Raising a lower bound a few operators at a time: 5 electrons in 4 orbitals of CH₂=N···Cl···OCHO with Cl 2.93 Å from N and 1.78 Å from O6

The reacting complex CH₂=N···Cl···OCHO, with Cl 2.93 Å from N and 1.78 Å from O6, in a straight line. We keep 5 electrons in 4 localized ROHF/6-31G orbitals of the doublet, and freeze the other 50. Filled in the mean field: 1 = σ(Cl–O6), 2 = sp(N). Half filled: 3 = p(N). Empty: 4 = σ*(Cl–O6).

Let a_p and b_p remove an up and a down electron from orbital p, and E_pq = a_p†a_q + b_p†b_q. Then H = Σ h_pq E_pq + ½ Σ (pq|rs) (E_pq E_rs − δ_qr E_ps) is defined by these rounded integrals, with h_pq = h_qp and (pq|rs) = (qp|rs) = (rs|pq). Any others are set to zero. That can drop small repulsion integrals. With that and the rounding, this H is only a model of the active space. Energies are in millihartree.
h11 = −1836, h22 = −2290, h33 = −1885, h44 = −1308, h12 = 10, h13 = 16, h14 = 8, h23 = −20, h24 = −41, h34 = −29
(11|11) = 620, (11|22) = 143, (11|33) = 138, (11|44) = 541, (22|22) = 763, (22|33) = 611, (22|44) = 174, (33|33) = 632, (33|44) = 166, (44|44) = 521
(14|14) = 172, (23|23) = 93, (24|24) = 4, (34|34) = 5
(11|12) = 8, (11|13) = 17, (11|14) = −99, (11|23) = 13, (11|24) = −14, (11|34) = −25, (22|12) = −4, (22|13) = −12, (22|14) = 31, (22|24) = 37, (22|34) = 37, (33|12) = −3, (33|13) = −12, (33|14) = 28, (33|23) = −5, (33|24) = 26, (33|34) = 40, (44|12) = 5, (44|13) = 11, (44|14) = −46, (44|23) = 18, (44|24) = −12, (44|34) = −22
(12|14) = −7, (12|23) = −2, (13|14) = −13, (13|34) = −2, (14|23) = 5, (14|24) = 4, (14|34) = 8, (23|24) = 6, (23|34) = 2, (24|34) = 4

E₀ is the lowest energy of this finite-basis H for 5 electrons with total spin 1/2. ⟨H⟩ is linear in the moments γ_pq = ⟨E_pq⟩ and Γ(pq|rs) = ⟨E_pq E_rs⟩ − δ_qr γ_ps, the spin-free one- and two-electron reduced density matrices (RDMs). As H is real, we can take the state to be real, with γ_pq = γ_qp and Γ(pq|rs) = Γ(rs|pq) = Γ(qp|sr). Minimizing ⟨H⟩ over all values of the moments that meet a chosen set of necessary conditions is a semidefinite program, and gives a lower bound (the variational 2-RDM method, or bootstrap).

Our operators are the excitations E_pq, the triplet excitations M_pq = √6 b_p†a_q, the singlet pairs S_pq = b_q a_p + b_p a_q, the triplet pairs T_pq = √6 a_q a_p, the hole pairs S† and T†, and c_p = √2 a_p and c†. The square roots only clear fractions. Averaging a state over all directions of its spin leaves γ and Γ unchanged, so we always do so, for trial states too. Then γ and Γ determine the averages of our operators' products. Normal ordering gives
⟨E_pq†E_rs⟩ = δ_pr γ_qs + Γ(qp|rs)
⟨M_pq†M_rs⟩ = 3δ_pr γ_qs − Γ(qp|rs) − 2Γ(qs|rp)
⟨S_pq†S_rs⟩ = Γ(pr|qs) + Γ(ps|qr)
⟨T_pq†T_rs⟩ = Γ(pr|qs) − Γ(ps|qr)
For holes, add 2δ_pq w_rs + 2δ_rs w_pq − δ_ps w_rq − δ_rq w_ps to each Γ(pq|rs), where w = δ − γ.

The N-representability conditions that we impose are:
- Sum rules, two for the number of electrons and one for the total spin: Σ γ_pp = 5, Σ_r Γ(pq|rr) = 4γ_pq and Σ Γ(pq|qp) = −4.
- Box bounds: 0 ≤ γ_pp ≤ 2, 0 ≤ Γ(pp|qq) ≤ 4, and any other γ is within ±1 and Γ within ±2.
- ⟨A†A⟩ ≥ 0 for each single operator A above.
- The square O†O has ⟨O†O⟩ ≥ 0 for every real combination O of the operators in a chosen basis, so that their moment matrix ⟨A†B⟩ is positive semidefinite. It has a block for each type of operator, and the constant 1 counts as type E. Complete blocks give the P (S, T), Q (S†, T†) and G (E, M) conditions.

This H is small enough to diagonalize, so we do that first. To make a trial state, we take the main kets of the exact lowest state, and optimize and round their amplitudes. This trial state, which we don't normalize, gives an upper bound. In its kets, pq creates the singlet pair a_p†b_q† + a_q†b_p†, pp creates a_p†b_p†, and a lone p creates a_p†.
ψ = 200|11 22 3⟩ − 30|22 44 3⟩ − 3|22 33 4⟩ + 2|14 22 3⟩ + 2|22 44 1⟩ + |11 33 4⟩ + |12 44 3⟩ + |14 33 2⟩ − |22 34 1⟩
Its energy is U ≈ −6803.431, and its correlation energy, counted from its first ket, is 26. The orbitals hold 1.96, 2.00, 1.00 and 0.04 electrons. By the gap we mean U minus the lower bound, and by a gain or loss a rise or fall of the lower bound. We also solve with complete blocks beforehand, and use that bound and E₀ to judge our progress and decide when to stop.

We start from an empty basis, and add 33 operators by a quick search that, after each solve, takes the candidate with the highest estimated gain per operator. That gives this basis:
Block E: E12, E23, E24, E32
Block M: M22, M24, M42
Block S: all but S12, S13 and S22
Block S†: all but S23†
Block T: all but T23
Block T†: all but T23†
The bound is then −6811.19.

At each step we look for single operators or small groups that would rule out the current minimizer, and shortlist them, mainly by cheap estimates that use ψ. We try each candidate by solving again, and keep the one that raises the bound most per operator. Those that we show or work through are picked afterwards: the winner, and a sample that favours large gains and violations. Choices are made before rounding, and ties or very near ties are broken arbitrarily. Gains, losses and computed bounds follow from the rounded gaps, so a very small gain or loss shows as zero. Moments, matrix entries, weights and other diagnostics are each rounded from unrounded values, so they can disagree in the last digits, or show as zero when small. Numbers are computed in floating point unless they are called proved. Proved bounds are rounded outwards, and the windows between them come from the printed numbers, as do percentages. By the minimizer we mean the optimal moments, taken near their analytic centre if they aren't unique.

The dual solution is a certificate: it writes ⟨H⟩ as the bound plus nonnegative terms, such as weighted squares. A term's slack is its value in ψ, so the slacks add up to the gap and show where the bound, or ψ, falls short. In a tight certificate, an operator's square can therefore have a large weight only if the operator nearly annihilates ψ. A certificate's split into squares isn't unique, so squares that we quote in different places can come from different splits. If a square averages to −v at the minimizer, forcing it up to zero should raise the bound by about kv²/2, where k is its stiffness. A new operator often gains more than that, since it allows other squares too. One extra solve gives the stiffness of every square: 1/k = gᵀ(∇²Φ)⁻¹g, where g is the gradient of that average with respect to the independent moments, and Φ = −μ Σ log det is the interior-point solver's barrier, summed over the blocks and scalar inequalities, at the central path's point with μ = gap/200.

Step 1. The gap is 7.76. We try 32 candidates, and show 9.
Terms with most slack, taking at most one from each block: the square of S34 − 0.75 S44 + 0.48 S24 − 0.45 S33 + … with weight 22 has 1.9; the square of S11† + 0.72 S13† + 0.29 S12† + 0.29 S22† + … with weight 28 has 1.7.
The off-diagonal moments that lower the minimizer's energy most, relative to ψ, are Γ(11|14) = 0.059 (0.024 in ψ; coefficient −198 in ⟨H⟩, counting every term with this moment), Γ(14|14) = −0.33 (−0.29 in ψ; coefficient 172 in ⟨H⟩) and Γ(11|23) = −0.17 (0.00 in ψ; coefficient 26 in ⟨H⟩).
add | lowest eigenvector of the enlarged matrix | eigenvalue −v | eigenvector's square in ψ | k | kv²/2 | gain
E13, E21 | 0.7 E21 − 0.7 E13 − 0.2 E23 + … | −1.0 | 0.01 | 0.34 | 0.17 | 1.56
E21 | 0.7 E21 − 0.7 E23 + … | −0.22 | <0.001 | 180 | 4.4 | 0.87
E31 | 0.8 E12 − 0.5 E31 − 0.1 E32 + 0.04 E24 | −0.58 | 0.31 | 0.88 | 0.15 | 0.48
M13 | 0.7 M22 + 0.7 M13 + 0.1 M24 + … | −0.41 | 0.034 | 1.1 | 0.09 | 0.78
M13, M21 | 0.7 M13 + 0.7 M21 + 0.1 M22 + … | −2.9 | 0.03 | 0.36 | 1.5 | 1.47
M31 | 0.9 M22 − 0.4 M24 + 0.2 M31 + … | −0.063 | 0.073 | 380 | 0.75 | 0.63
S13 | 0.9 S44 + 0.4 S13 − 0.3 S34 + 0.1 S23 + … | −0.20 | 0.14 | 2.7 | 0.05 | 1.47
S23† | 0.7 S23† − 0.7 S11† − 0.08 S12† − 0.06 S33† + … | −1.9 | 0.02 | 0.78 | 1.4 | 4.46
T23† | 0.7 T23† − 0.7 T12† + 0.2 T13† + … | −0.24 | 0.003 | 0.42 | 0.01 | 0.94
We keep S23†, which puts a singlet pair into sp(N) and p(N). Since S23† puts an electron into the nearly full sp(N), it nearly annihilates ψ, and its square averages to about 0 there. The new certificate has S23† in the square of S23† + 0.09 S24† − 0.03 S33† − 0.007 S12† + …, with weight 271, and its cross terms with S23† supply all of the coefficient −4 of Γ(12|23) in ⟨H⟩.

Step 2. The gap is 3.30. We try 23 candidates, and show 9.
Slack in each block or other part of the certificate, leaving out any that rounds to zero: single operators 0.35, S 0.42, S† 1.94, T 0.13, T† 0.46.
(a) The minimizer has Γ(14|34) = −0.22 (−0.01 in ψ; coefficient 16 in ⟨H⟩). For A = M14, B = M41 and C = M43,
⟨A†A⟩ = 3γ44 − 2Γ(11|44) − Γ(14|41) = 0.15
⟨A†B⟩ = −3Γ(14|14) = 0.90, ⟨B†B⟩ = 3γ11 − 2Γ(11|44) − Γ(14|41) = 5.83
⟨A†C⟩ = −3Γ(14|34) = 0.67, ⟨B†C⟩ = 3γ13 − 2Γ(13|44) − Γ(14|43) = −0.03, ⟨C†C⟩ = 3γ33 − 2Γ(33|44) − Γ(34|43) = 2.93
So O = A − 0.2B − 0.2C has ⟨O†O⟩ = −0.13, against 0.12 in ψ.
Adding M14, M41 and M43 would give the enlarged matrix the lowest eigenvalue −0.14, whose eigenvector's square has stiffness 120, which suggests a gain of 1.2. They gain 1.00, though none of them helps alone.
(b) The minimizer has Γ(13|22) = −0.05 (0.00 in ψ; coefficient −24 in ⟨H⟩) and Γ(12|23) = 0.036 (0.001 in ψ; coefficient −4 in ⟨H⟩). For A = T23† and B = T12†,
⟨A†A⟩ = 6 − 3γ22 − 3γ33 + Γ(22|33) − Γ(23|32) = 0
⟨A†B⟩ = 3γ13 + Γ(12|23) − Γ(13|22) = 0.038, ⟨B†B⟩ = 6 − 3γ11 − 3γ22 + Γ(11|22) − Γ(12|21) = 0.01
So O = A − 0.8B has ⟨O†O⟩ = −0.054, against 0.0001 in ψ.
Adding T23† would give eigenvalue −0.044 and stiffness 37, so we expect 0.04. It gains 0.79.
(c) The minimizer has Γ(14|34) = −0.22 (−0.01 in ψ; coefficient 16 in ⟨H⟩), Γ(11|11) = 1.94, Γ(11|13) = 0.02, Γ(11|33) = 1.94, Γ(13|31) = −0.94, Γ(14|14) = −0.30 and Γ(44|44) = 0.046. For O = S44 + 0.4 S13 + 0.1 S11,
⟨O†O⟩ = 2Γ(44|44) + 0.16[Γ(11|33) + Γ(13|31)] + 0.02Γ(11|11) + 1.6Γ(14|34) + 0.4Γ(14|14) + 0.16Γ(11|13) = 0.092 + 0.160 + 0.039 − 0.352 − 0.120 + 0.003 = −0.178, against 0.15 in ψ.
Adding S13 would give eigenvalue −0.17 and stiffness 130, so we expect 1.9. It gains 1.82.
Gains from other candidates: E14, E41 and E43 → 1.62; E21 → 0.31; E34 → 0.02; M14, M34 and M41 → 0.49; M14 and M43 → 0.02; S12 → 0.17.
We keep S13, which takes a singlet pair from σ(Cl–O6) and p(N).

Step 3. The gap is 1.477. We try 21 candidates, and show 9.
Terms with most slack: the square of S12† + 0.78 S11† − 0.74 S14† + 0.69 S23† + … with weight 21 has 0.43; the square of S44 − 0.45 S14 − 0.34 S34 − 0.18 S24 + … with weight 89 has 0.31; the square of T12† + 0.12 T14† + 0.08 T24† − 0.05 T13† + … with weight 51 has 0.29.
(a) The minimizer has Γ(14|24) = −0.046 (−0.01 in ψ; coefficient 8 in ⟨H⟩), Γ(14|14) = −0.3031 (−0.293 in ψ; coefficient 172 in ⟨H⟩), Γ(11|11) = 1.947, Γ(11|12) = 0.00, Γ(11|22) = 3.90, Γ(12|21) = −1.95 and Γ(44|44) = 0.0477. For O = S44 + 0.16 S11 + 0.05 S12,
⟨O†O⟩ = 2Γ(44|44) + 0.0512Γ(11|11) + 0.0025[Γ(11|22) + Γ(12|21)] + 0.64Γ(14|14) + 0.2Γ(14|24) + 0.032Γ(11|12) = 0.0954 + 0.0997 + 0.0049 − 0.1940 − 0.0092 + 0.0000 = −0.0032, against 0.0039 in ψ.
Adding S12 would give eigenvalue −0.0045 and stiffness 5100, so we expect 0.052. It gains 0.106.
(b) The minimizer has γ13 = −0.018 (−0.001 in ψ; coefficient 32 in ⟨H⟩). For A = T23† and B = T12†,
⟨A†A⟩ = 6 − 3γ22 − 3γ33 + Γ(22|33) − Γ(23|32) = 0
⟨A†B⟩ = 3γ13 + Γ(12|23) − Γ(13|22) = −0.018, ⟨B†B⟩ = 6 − 3γ11 − 3γ22 + Γ(11|22) − Γ(12|21) = 0.007
So O = A + 0.8B has ⟨O†O⟩ = −0.024, against 0.0001 in ψ.
Adding T23† would give eigenvalue −0.020 and stiffness 0.34, so we expect less than 0.001. It gains 0.178.
(c) The minimizer has Γ(14|23) = −0.091 (−0.01 in ψ; coefficient 10 in ⟨H⟩), γ11 = 1.95, γ33 = 1.001, γ44 = 0.052, Γ(14|32) = −0.002, Γ(14|41) = −0.002 and Γ(23|32) = −0.998. For O = E23 + 0.9 E14 + 0.2 E41,
⟨O†O⟩ = [γ33 + Γ(23|32)] + 0.81[γ44 + Γ(14|41)] + 0.04[γ11 + Γ(14|41)] + 1.8Γ(14|32) + 0.4Γ(14|23) + 0.36Γ(14|14) = 0.003 + 0.041 + 0.078 − 0.004 − 0.036 − 0.109 = −0.027, against 0.0081 in ψ.
Adding E14 and E41 would give eigenvalue −0.019 and stiffness 1800, so we expect 0.32. They gain 0.392, and separately they gain 0.004 and 0.045.
Gains from other candidates: E14 → 0.004; E31 → 0.020; E31 and E34 → 0.032; E41 → 0.045; M14, M33 and M41 → 0.161; M14, M34 and M41 → 0.000.
We keep E14 and E41. To see why E14 and E41 go together, note that E14|22 44 3⟩ = E41|11 22 3⟩. These kets have amplitudes −30 and 200 in ψ, so they cancel in E14 + 0.15 E41. Its square averages to 0.0011 in ψ, against 0.045 for E14 alone. The new certificate has E41 in the square of E14 + 0.64 E23 + 0.33 E24 + 0.18 E41 + …, with weight 26, and its cross terms with E41 supply 6.0 of the coefficient 10 of Γ(14|23) in ⟨H⟩.

Step 4. The gap is 1.085. We try 22 candidates, and show 6.
Slack by part: single operators 0.01, E 0.10, S 0.35, S† 0.40, T 0.13, T† 0.10.
Terms with most slack: the square of S33† − 0.86 S24† + 0.81 S14† − 0.59 S22† + … with weight 11 has 0.24; the square of S44 − 0.42 S14 − 0.27 S34 − 0.19 S33 + … with weight 95 has 0.24.
The minimizer has Γ(13|34) = 0.14 (0.00 in ψ; coefficient −4 in ⟨H⟩). For A = M14, B = M41 and C = M33,
⟨A†A⟩ = 3γ44 − 2Γ(11|44) − Γ(14|41) = 0.145
⟨A†B⟩ = −3Γ(14|14) = 0.902, ⟨B†B⟩ = 3γ11 − 2Γ(11|44) − Γ(14|41) = 5.85
⟨A†C⟩ = −2Γ(13|34) − Γ(14|33) = −0.30, ⟨B†C⟩ = −2Γ(13|34) − Γ(14|33) = −0.30, ⟨C†C⟩ = 3γ33 − 3Γ(33|33) = 3.00
So O = A − 0.15B + 0.1C has ⟨O†O⟩ = −0.015, against 0.028 in ψ.
Adding M14, M33 and M41 would give eigenvalue −0.019 and stiffness 1600, so we expect 0.29. They gain 0.179, though none of them helps alone.
Other candidates:
add | eigenvector | −v | in ψ | k | kv²/2 | gain
E22, E33 | 0.8 E24 + 0.5 E33 − 0.3 E22 − 0.08 E23 + … | −0.0031 | 0.00070 | 15000 | 0.072 | 0.104
E33 | 0.7 E14 + 0.5 E23 − 0.5 E24 − 0.023 E33 + … | −0.00044 | 0.00071 | 100000 | 0.010 | 0.016
E42 | 0.8 E14 + 0.4 E24 + 0.3 E23 + 0.03 E42 + … | −0.0012 | 0.0029 | 87000 | 0.063 | 0.045
S12 | S44 + 0.1 S11 − 0.1 S24 + 0.05 S12 + … | −0.0047 | 0.0044 | 5800 | 0.064 | 0.159
T23† | 0.8 T23† + 0.6 T12† − 0.2 T13† + 0.1 T24† + … | −0.012 | 0.0016 | 0.14 | <0.001 | 0.262
We keep T23†, which puts a triplet pair into sp(N) and p(N). Since T23† puts an electron into the nearly full sp(N), it nearly annihilates ψ, and its square averages to only 0.0001 there. The new certificate has T23† in the square of T23† − 0.06 T13† + 0.06 T24† + 0.04 T12†, with weight 177, and its cross terms with T23† supply −15 of the coefficient −24 of Γ(13|22) in ⟨H⟩.

Step 5. The gap is 0.823. We try 19 candidates, and show 8.
The minimizer has Γ(14|14) = −0.300 (−0.293 in ψ; coefficient 172 in ⟨H⟩) and Γ(14|23) = −0.030 (−0.010 in ψ; coefficient 10 in ⟨H⟩). For A = E14, B = E41, C = E32 and D = E11,
⟨A†A⟩ = γ44 + Γ(14|41) = 0.04736
⟨A†B⟩ = Γ(14|14) = −0.30049, ⟨B†B⟩ = γ11 + Γ(14|41) = 1.952
⟨A†C⟩ = Γ(14|23) = −0.0305, ⟨B†C⟩ = Γ(14|32) = 0.005, ⟨C†C⟩ = γ22 + Γ(23|32) = 1.00
⟨A†D⟩ = γ14 + Γ(11|14) = 0.048, ⟨B†D⟩ = Γ(11|14) = 0.026, ⟨C†D⟩ = Γ(11|23) = −0.01, ⟨D†D⟩ = γ11 + Γ(11|11) = 3.90
So O = A + 0.15B + 0.03C − 0.01D has ⟨O†O⟩ = −0.00039, against 0.00083 in ψ.
Adding E11 would give eigenvalue −0.00053 and stiffness 250000, so we expect 0.035. It gains 0.037.
Other candidates:
add | eigenvector | −v | in ψ | k | kv²/2 | gain
1 | 0.9 E14 + 0.3 E24 + 0.1 E41 − 0.024 + … | −0.00048 | 0.00087 | 260000 | 0.030 | 0.032
E11, E31 | 0.8 E14 + 0.6 E24 + 0.1 E41 + 0.03 E32 + … | −0.00093 | 0.00058 | 73000 | 0.032 | 0.066
E11, E31, E33 | 0.8 E24 + 0.6 E14 + 0.2 E33 + 0.1 E23 + … | −0.0015 | 0.0010 | 31000 | 0.035 | 0.104
E11, E33 | 0.7 E24 + 0.6 E14 + 0.2 E23 + 0.2 E33 + … | −0.0010 | 0.0012 | 83000 | 0.042 | 0.082
M14, M33, M41 | M14 − 0.1 M41 + 0.09 M24 + 0.07 M33 + … | −0.015 | 0.015 | 930 | 0.10 | 0.123
M44 | 0.7 M44 + 0.7 M24 + … | −0.010 | 0.0016 | 1100 | 0.055 | 0.064
S12 | S44 − 0.2 S24 + 0.2 S33 + 0.021 S12 + … | −0.00087 | 0.0017 | 42000 | 0.016 | 0.042
We keep M44, which flips the spin in σ*(Cl–O6).

Step 6. The gap is 0.759. We try 31 candidates, and show 6.
Slack by part: E 0.09, M 0.02, S 0.29, S† 0.25, T† 0.11.
add | eigenvector | −v | in ψ | k | kv²/2 | gain
1 | 0.9 E14 + 0.3 E24 + 0.1 E41 − 0.03 + … | −0.00062 | 0.00083 | 250000 | 0.048 | 0.056
E22 | 0.9 E14 + 0.3 E24 + 0.1 E41 − 0.013 E22 + … | −0.00063 | 0.00083 | 240000 | 0.048 | 0.057
E31 | 0.9 E24 + 0.5 E14 + 0.08 E41 − 0.03 E31 + … | −0.00065 | 0.00068 | 29000 | 0.006 | 0.023
M14, M33, M41 | M14 − 0.1 M41 + 0.1 M24 + 0.07 M33 + … | −0.016 | 0.015 | 830 | 0.11 | 0.196
M23 | 0.7 M44 − 0.7 M23 + 0.2 M24 − 0.04 M22 | −0.0056 | 0.0013 | 120 | 0.002 | 0.004
S12 | S44 + 0.2 S11 − 0.1 S34 + 0.023 S12 + … | −0.0010 | 0.0011 | 36000 | 0.018 | 0.054
We keep M14, M33 and M41. Note that M14|22 44 3⟩ = −M41|11 22 3⟩. These kets have amplitudes −30 and 200 in ψ, so they cancel in M14 − 0.15 M41. Its square averages to 0.0012 in ψ, against 0.13 for M14 alone. The new certificate has M41 in the square of M14 + 0.78 M44 + 0.45 M24 − 0.17 M41 + …, with weight 24.

Step 7. The gap is 0.563. We try 23 candidates, and show 6.
Slack by part: E 0.08, M 0.07, S 0.20, S† 0.13, T† 0.08.
Terms with most slack: the square of S44 − 0.29 S34 − 0.24 S33 − 0.2 S14 + … with weight 84 has 0.17; the square of E14 + 0.32 E23 + 0.16 E41 + 0.06 E24 + … with weight 45 has 0.08.
add | eigenvector | −v | in ψ | k | kv²/2 | gain
1 | E14 + 0.2 E41 + 0.04 E32 − 0.024 + … | −0.00056 | 0.0011 | 250000 | 0.039 | 0.032
E11 | E14 + 0.2 E41 + 0.06 E23 − 0.013 E11 + … | −0.00062 | 0.0011 | 240000 | 0.046 | 0.036
E13 | E14 + 0.2 E41 + 0.1 E23 + 0.1 E13 + … | −0.00017 | 0.0020 | 97000 | 0.001 | 0.004
E43 | 0.9 E14 + 0.3 E23 + 0.2 E24 + 0.013 E43 + … | −0.00017 | 0.0016 | 460000 | 0.007 | 0.008
M23 | 0.7 M44 − 0.7 M23 + 0.2 M14 − 0.03 M41 + … | −0.023 | 0.0011 | 100 | 0.026 | 0.036
M34 | M24 − 0.3 M34 − 0.08 M14 + … | −0.0033 | 0.0056 | 1200 | 0.007 | 0.012
We keep E11, which counts the electrons in σ(Cl–O6).

Step 8. The gap is 0.527. We try 22 candidates, and show 6.
add | eigenvector | −v | in ψ | k | kv²/2 | gain
E21, E31, E34 | 0.9 E24 + 0.3 E34 + 0.3 E21 − 0.04 E31 + … | −0.0045 | 0.0034 | 900 | 0.009 | 0.036
E31 | 0.7 E24 + 0.7 E14 + 0.1 E41 − 0.03 E31 + … | −0.00057 | 0.00054 | 29000 | 0.005 | 0.023
E34 | 0.9 E24 + 0.3 E34 − 0.2 E14 + … | −0.0028 | 0.0020 | 1100 | 0.004 | 0.012
M23 | 0.7 M44 − 0.7 M23 + 0.2 M14 − 0.03 M41 + … | −0.023 | 0.0011 | 100 | 0.026 | 0.036
M34 | 0.9 M24 − 0.3 M34 + 0.2 M44 − 0.09 M14 + … | −0.0035 | 0.0043 | 1500 | 0.009 | 0.019
S12 | S44 − 0.2 S34 + 0.1 S11 + 0.016 S12 + … | −0.00053 | 0.0012 | 110000 | 0.015 | 0.030
We keep M23, which moves an electron from p(N) to sp(N) and flips its spin.

Step 9. The gap is 0.491. We try 25 candidates.
As a check, we then solve for each operator not yet in block E, with these gains: the constant → 0.003; E13 → 0.000; E21 → 0.000; E22 → 0.001; E31 → 0.015; E33 → 0.008; E34 → 0.001; E42 → 0.009; E43 → 0.011; E44 → 0.003.
And for each not yet in block M: M11 → 0.000; M12 → 0.000; M13 → 0.003; M21 → 0.007; M31 → 0.003; M32 → 0.005; M34 → 0.004; M43 → 0.005.
And for each not yet in block S: S12 → 0.026; S22 → 0.004.
The best of these is also the best of our candidates. We keep S12, which takes a singlet pair from σ(Cl–O6) and sp(N). The new certificate has S12 in the square of S44 + 0.16 S33 + 0.15 S11 + 0.01 S12 + …, with weight 89, and its cross terms with S12 supply 3.4 of the coefficient 8 of Γ(14|24) in ⟨H⟩.

Step 10. The gap is 0.465. We try 23 candidates, and show 8.
add | eigenvector | −v | in ψ | k | kv²/2 | gain
E31 | E14 + 0.2 E41 + 0.1 E23 − 0.016 E31 + … | −0.00020 | 0.00062 | 690000 | 0.014 | 0.015
E31, E33 | 0.9 E14 + 0.3 E23 + 0.2 E24 + 0.1 E41 + … | −0.00036 | 0.00075 | 280000 | 0.018 | 0.026
E31, E33, E34, E44 | 0.6 E33 + 0.5 E24 + 0.4 E14 − 0.3 E11 + … | −0.0014 | 0.00045 | 32000 | 0.031 | 0.089
E42 | E14 + 0.3 E23 + 0.1 E41 + 0.006 E42 + … | −0.000058 | 0.00073 | 1300000 | 0.002 | 0.003
M21 | 0.6 M44 + 0.6 M21 + 0.5 M24 − 0.1 M14 + … | −0.00053 | 0.00041 | 25000 | 0.004 | 0.007
M31 | 0.8 M14 − 0.5 M24 − 0.3 M44 + 0.02 M31 + … | −0.0011 | 0.0016 | 12000 | 0.007 | 0.007
M31, M34 | 0.7 M24 − 0.6 M14 + 0.4 M44 − 0.1 M23 + … | −0.0017 | 0.0016 | 11000 | 0.016 | 0.019
S22 | 0.9 S44 + 0.5 S33 + 0.1 S11 + 0.005 S22 + … | −0.000082 | 0.00068 | 770000 | 0.003 | 0.005
We keep E31, E33, E34 and E44. Note that E33|11 22 3⟩ = 0.5 E11|11 22 3⟩. So this ket of ψ is annihilated by E33 − 0.5 E11. Its square averages to 0.023 in ψ, against 1.0 for E33 alone. The new certificate has E33 in the square of E33 − 0.51 E11 − 0.49 E44 + 0.38 E24 + …, with weight 63, and its cross terms with E33 supply 48 of the coefficient 52 of Γ(24|33) in ⟨H⟩.

With 16 operators added, the bound is −6803.807 and the gap is 0.376. We stop here, because little is left to gain in this way.

To judge what completing one block would gain, we can add up kv²/2 over the negative eigenvectors that it would have at the last minimizer:
block | lowest eigenvalue | Σ kv²/2 | gain
E | −0.00053 | 0.052 | 0.117
M | −0.0015 | 0.050 | 0.079
S | −0.00011 | 0.003 | 0.005
T | −0.0000011 | 0 | 0.000
Completing every block, which gives all of P, Q and G, would leave a gap of 0.154. Adding the T1 and T2 conditions as well, ⟨O†O + OO†⟩ ≥ 0 for every cubic O, would leave 0.053.

To see which of the first 9 choices still matter, we take each out of the final basis in turn:
operators | gain when added | loss if removed now
S23† | 4.46 | 0.407
S13 | 1.82 | 0.385
E14, E41 | 0.392 | 0.399
T23† | 0.262 | 0.093
M44 | 0.064 | 0.005
M14, M33, M41 | 0.196 | 0.163
E11 | 0.036 | 0.073
M23 | 0.036 | 0.006
S12 | 0.026 | 0.020

The sum-of-squares certificate for the conditions that we chose, rounded to rational numbers and verified in exact arithmetic, proves E₀ ≥ −6803.807. These are some of its main squares:
weight | operator | slack
231 | S14† − 0.16 S11† − 0.09 S13† − 0.08 S24† + … | 0.026
119 | E14 + 0.25 E33 + 0.22 E24 + 0.15 E41 + … | 0.053
105 | S11† + 0.15 S44† − 0.06 S24† − 0.05 S12† + … | 0.003
75 | S44 − 0.18 S34 + 0.15 S11 − 0.1 S14 + … | 0.085
55 | E33 − 0.5 E44 − 0.5 E11 + 0.31 E24 + … | 0.026
26 | M14 − 0.15 M41 + 0.05 M44 − 0.05 M24 + … | 0.054
Note that S11†|22 44 3⟩ = S44†|11 22 3⟩. These kets have amplitudes −30 and 200 in ψ, so they cancel in S11† + 0.15 S44†. Its square averages to 0.00088 in ψ, against 0.089 for S11† alone.

With the trial state, we have proved −6803.807 ≤ E₀ ≤ −6803.430, a window of 0.377, or 1.5% of ψ's correlation energy. Our earlier diagonalization gave E₀ ≈ −6803.484, so the lower bound is off by 0.323 and the upper by 0.054.